Barta bounds for the 1sσ level of NLi⁹⁺ at R = 0.4

An electron in ℝ³ has H = −½Δ − 7/r_A − 3/r_B in atomic units, with A and B fixed 0.4 apart. With ξ = (r_A+r_B)/0.4 and η = (r_B−r_A)/0.4, 1sσ is f(ξ)g(η), where f has no node and g has no node. We enclose its energy E without any integral.

Bounds are rounded outwards (lower ones down, upper ones up). Gaps come from the printed bounds.

The atomic ψ = exp(−7r_A) has Hψ/ψ = −49/2 − 3/r_B, which has no floor. With both cusps, exp(−7r_A − 3r_B) has Hψ/ψ = −29 − 21cos θ, where AB subtends θ at the electron, so −50 ≤ E ≤ −8.

For E = −(25/2)p², 2r_Ar_B(H−E) acts on fg as the sum of
X = −(ξ²−1)∂² − 2ξ∂ + p²(ξ²−1) − 4ξ and Y = −(1−η²)∂² + 2η∂ + p²(1−η²) − 1.6η.
X's lowest eigenvalue α and Y's lowest β grow with p and cancel at 1sσ, so α + β ≥ 0 at some p proves E ≥ −(25/2)p². By Barta's inequality they lie within the ranges of Xf/f and Yg/g for positive trial functions.

From below, take p = 1.615, t = (ξ−1)/(ξ+1) in [0,1), and f = (ξ+1)^(0.24) e^(−1.615ξ)h(t). Then Xf/f has the term (3.23×1.24 − 4)ξ ≥ 0.0052, and the rest is −1.0152 − 0.0576t − [t(1−t)²h″ + (1 − 7.98t + 0.52t²)h′]/h. Put h = exp(∫v dt) with v = 0.01. That makes the rest
−1.0252 + 0.0221t − 0.005t² − 0.0001t³,
which runs from −1.0252 at t = 0 to −1.0082 at 1. Adding the ξ term's 0.0052, α ≥ −1.020.
Put g = exp(∫v dη) with v = 1 + 0.52η − 0.2η². Then Yg/g = 2.6082 − 1.6η − 2.6082η² − (1−η²)(1.52 + 0.64η − 0.1296η² − 0.208η³ + 0.04η⁴) + 2η(1 + 0.52η − 0.2η²)
= 1.0882 − 0.24η + 0.0814η² + 0.448η³ − 0.1696η⁴ − 0.208η⁵ + 0.04η⁶,
whose turning and end values are 1.0400 at η = −1, 1.1694 at −0.48, 1.0270 at 0.44, 1.0525 at 0.87 and 1.0400 at 1. So β ≥ 1.027, α + β ≥ 0.007, and E ≥ −(25/2)(1.615)² ≥ −32.61. Here and below, coefficients are shown rounded, but each step and value uses the exact ones.

From above, take p = 1.6, and f = (ξ+1)^(0.25) e^(−1.6ξ)h(t). Then Xf/f has the term (3.2×1.25 − 4)ξ = 0, and the rest is −1.05 − 0.0625t − [t(1−t)²h″ + (1 − 7.9t + 0.5t²)h′]/h. Put h = exp(∫v dt) with v = 0.01. That makes the rest
−1.06 + 0.0164t − 0.0048t² − 0.0001t³,
which runs from −1.0600 at t = 0 to −1.0485 at 1. So α ≤ −1.048.
Put g = exp(∫v dη) with v = 1.06 + 0.39η − 0.14η². Then Yg/g = 2.56 − 1.6η − 2.56η² − (1−η²)(1.5136 + 0.5468η − 0.1447η² − 0.1092η³ + 0.0196η⁴) + 2η(1.06 + 0.39η − 0.14η²)
= 1.0464 − 0.0268η − 0.1217η² + 0.376η³ − 0.1643η⁴ − 0.1092η⁵ + 0.0196η⁶,
whose turning and end values are 0.5400 at η = −1, 1.0476 at −0.08, 1.0350 at 0.39, 1.0421 at 0.76 and 1.0200 at 1. So β ≤ 1.048, α + β ≤ 0, and E ≤ −(25/2)(1.6)² ≤ −32.00.

At p = 1.615, α's floor −1.020 becomes −1.068 without the coefficient 0.01. At p = 1.615, β's floor 1.027 becomes −0.96 without the coefficient 1, 0.00 without the coefficient 0.52 and 0.64 without the coefficient −0.2. Without (ξ+1)^(0.24), Xf/f would fall like −0.77ξ and give no bound.

Tuning p and the polynomials in the two exponents, of the listed degrees in t and η, gives these bounds on E. It starts from a fit to the finite-difference results below. The slack is how far the floors lie under α and β at the true p.
degrees | lower | upper | gap/(−E) | slack under α, β | time
0, 0 | −91.6 | −20.2 | 221% | 0.05, 3 | 5 ms
0, 1 | −50.1 | −31.1 | 59% | 0.05, 1 | 30 ms
1, 2 | −33.8 | −31.8 | 6.2% | 0.0004, 0.2 | 90 ms
1, 3 | −32.46 | −32.13 | 1.0% | 0.0004, 0.02 | 80 ms
2, 4 | −32.270 | −32.243 | 0.084% | 6×10⁻⁶, 0.001 | 80 ms
3, 6 | −32.2617 | −32.2545 | 0.022% | <10⁻⁶, 0.0004 | 0.1 s
4, 8 | −32.25840 | −32.25790 | 0.0015% | <10⁻⁶, 3×10⁻⁵ | 0.1 s

Finite differences, uncertified, give E ≈ −32.2581 and α = −β ≈ −1.040. At degree 3, the best Yg/g touches its floor at −1.00 (weight 0.05), 0.47 (weight 0.62) and 1.00 (weight 0.33), the weights being the Lagrange multipliers of the search for the highest floor. As a distribution these have ⟨η⟩ = 0.57 and ⟨η²⟩ = 0.52, against the true 0.57 and 0.50.